Intermediate Hamiltonians for a donor with a Gaussian central cell in two dimensions

In the continuum in two dimensions, H = −½∇² + V(r) in atomic units, with V(r) = −1/r − 2e^(−0.25r²). Bound the lowest level E with m = 0 and with |m| = 1, by splitting off a solvable Coulomb Hamiltonian H₀ and projecting the rest on N functions. Errors, in brackets, are relative to the binding energy.

Bounds are rounded outwards (lower ones down, upper ones up), and the Sturmians' κ and Z in the safe direction. Errors come from the printed numbers.

Write H = H₀ + W with W > 0. By Cauchy–Schwarz, W ≥ Σ|i⟩(B⁻¹)ᵢⱼ⟨j| for any N functions, where Bᵢⱼ = ⟨i|1/W|j⟩. Bazley takes H₀'s lowest eigenstates, so the levels are bounded below by those of an N×N matrix, but capped at the first level of H₀ that is left out. Ritz's upper bound uses ⟨i|W|j⟩ in place of B⁻¹. Integrals and eigenvalues are enclosed in interval arithmetic, and errors are measured from the middle of a validated node count's interval. The tables give that matrix's lowest eigenvalue, the cap, and the resulting bounds.

For m = 0, −3.85081950 < E < −3.85081949, and the next level is between −0.9052 and −0.9051. The base potential −2.8/r leaves W = 1.8/r − 2e^(−0.25r²). H₀'s levels begin −15.68, −392/225 and −0.6272, and its first two reduced radial functions are √r e^(−28r/5) and (1 − 56r/15)√r e^(−28r/15). In the first, ⟨1/W⟩ ≈ 0.14919551, whose inverse 6.70261 replaces ⟨W⟩ ≈ 18.1835. For N = 2, with normalized functions, B ≈ [[0.1491955, −0.1537749], [−0.1537749, 7.039256]] and B⁻¹ ≈ [[6.85701, 0.149794], [0.149794, 0.145333]].
N | matrix's lowest | cap | lower | Ritz | lower, next level
1 | −8.977 | −392/225 | −8.98 (133%) | 2.51 (165%) | −1.743 (93%)
2 | −8.826 | −0.6272 | −8.83 (129%) | −2.50 (35%) | −1.594 (76%)
3 | −8.779 | −0.32 | −8.78 (128%) | −2.57 (33%) | −1.594 (76%)
4 | −8.764 | −392/2025 | −8.77 (128%) | −2.59 (33%) | −1.594 (76%)
6 | −8.753 | −392/4225 | −8.76 (127%) | −2.61 (32%) | −1.593 (76%)

Bound Coulomb states are not complete, but the Sturmians Sₙ, which are √r e^(−κr) times Laguerre polynomials orthonormal in the weight 1/r, are. With a base −Z/r, they make H₀ + ½κ² diagonal, with entries κ(n + 0.5) − Z for n = 0, 1, …. Projecting W on Sₙ/r then proves E ≥ −½κ² if that diagonal plus B⁻¹ is positive, and no omitted entry is negative. Any Z ≥ 2.8 keeps W positive, and Z is taken about as large as the omitted entries allow. The Ritz column uses its own κ, at which −½κ² is its result. For N = 1, κ = 2.7778 and Z = 4.1 give the entries −2.7111 and 0.0667, and B⁻¹ ≈ 2.711121 lifts the first to 0.000021. For N = 2, κ = 2.775275 and Z = 6.9 give the entries −5.5123625, −2.7370875 and 0.0381875. Then B ≈ [[0.180630414, −0.0112857200], [−0.0112857200, 0.202060057]], and the sum [[0.04319092, 0.3102960], [0.3102960, 2.229267]] has determinant 4.9×10⁻⁷.
N | κ | Z | lower | Sturmian Ritz | time
1 | 2.7778 | 4.1 | −3.8581 (0.19%) | −3.65 (5.2%) | 50 ms
2 | 2.775275 | 6.9 | −3.85108 (0.0068%) | −3.85003 (0.021%) | 0.1 s
3 | 2.7751843 | 9.7 | −3.8508240 (0.00012%) | −3.85039 (0.011%) | 0.2 s
From below, one Sturmian beats the best result with six bound states.

For |m| = 1, −1.20687774 < E < −1.20687773, and the next level is between −0.1930 and −0.1929. With the base −2.8/r, H₀'s levels begin −392/225, −0.6272 and −0.32, and its first two reduced radial functions are r^(3/2) e^(−28r/15) and (1 − 56r/75)r^(3/2) e^(−28r/25). In the first, ⟨1/W⟩ ≈ 5.62625, whose inverse 0.177738 replaces ⟨W⟩ ≈ 0.766214. For N = 2, with normalized functions, B ≈ [[5.62625, −0.822384], [−0.822384, 3.00970]] and B⁻¹ ≈ [[0.185132, 0.0505864], [0.0505864, 0.346081]].
N | matrix's lowest | cap | lower | Ritz | lower, next level
1 | −1.564 | −0.6272 | −1.57 (30%) | −0.97 (20%) | −0.628 (225%)
2 | −1.559 | −0.32 | −1.56 (29%) | −1.04 (14%) | −0.320 (66%)
3 | −1.556 | −392/2025 | −1.56 (29%) | −1.06 (12%) | −0.280 (45%)
4 | −1.554 | −392/3025 | −1.56 (29%) | −1.07 (11%) | −0.280 (45%)
6 | −1.552 | −392/5625 | −1.56 (29%) | −1.07 (11%) | −0.279 (45%)

The deeper base −11/r, tuned for N = 6, has the levels −242/9, −9.68 and −242/49. In its lowest state, ⟨1/W⟩ ≈ 0.0291920, whose inverse 34.2560 replaces ⟨W⟩ ≈ 46.9343. For N = 2, with normalized functions, B ≈ [[0.0291920, −0.0117438], [−0.0117438, 0.0955285]] and B⁻¹ ≈ [[36.0383, 4.43037], [4.43037, 11.0127]].
N | matrix's lowest | cap | lower | Ritz | lower, next level
1 | 7.367 | −9.68 | −9.68 (702%) | 20.1 (1770%) | −9.68 (4920%)
2 | −0.667 | −242/49 | −4.94 (309%) | −0.24 (80%) | −4.94 (2460%)
3 | −1.20586 | −242/81 | −2.99 (148%) | −1.192 (1.2%) | −2.99 (1450%)
4 | −1.21091 | −2 | −2.00 (66%) | −1.2033 (0.30%) | −2.00 (937%)
6 | −1.21091 | −242/225 | −1.2110 (0.34%) | −1.2033 (0.30%) | −1.076 (458%)
The cap sets the lower bound on E at N = 1, 2, 3 and 4.

With Sturmians, the entries are κ(n + 1.5) − Z. For N = 1, κ = 1.57 and Z = 3.9 give the entries −1.545 and 0.025, and B⁻¹ ≈ 1.54657 lifts the first to 0.0016. For N = 2, κ = 1.5547 and Z = 5.4 give the entries −3.06795, −1.51325 and 0.04145. Then B ≈ [[0.324536, −0.0224621], [−0.0224621, 0.303587]], and the sum [[0.0292329, 0.229157], [0.229157, 1.79765]] has determinant 0.000038.
N | κ | Z | lower | Sturmian Ritz | time
1 | 1.57 | 3.9 | −1.233 (2.2%) | −1.155 (4.3%) | 70 ms
2 | 1.5547 | 5.4 | −1.2086 (0.14%) | −1.179 (2.3%) | 0.2 s
3 | 1.5539 | 6.9 | −1.20731 (0.036%) | −1.2049 (0.16%) | 0.3 s
4 | 1.553709 | 8.5 | −1.20701 (0.011%) | −1.20615 (0.060%) | 0.5 s
6 | 1.5536291 | 11.6 | −1.2068817 (0.00033%) | −1.206799 (0.0065%) | 1.0 s
From below, two Sturmians beat the best result with six bound states.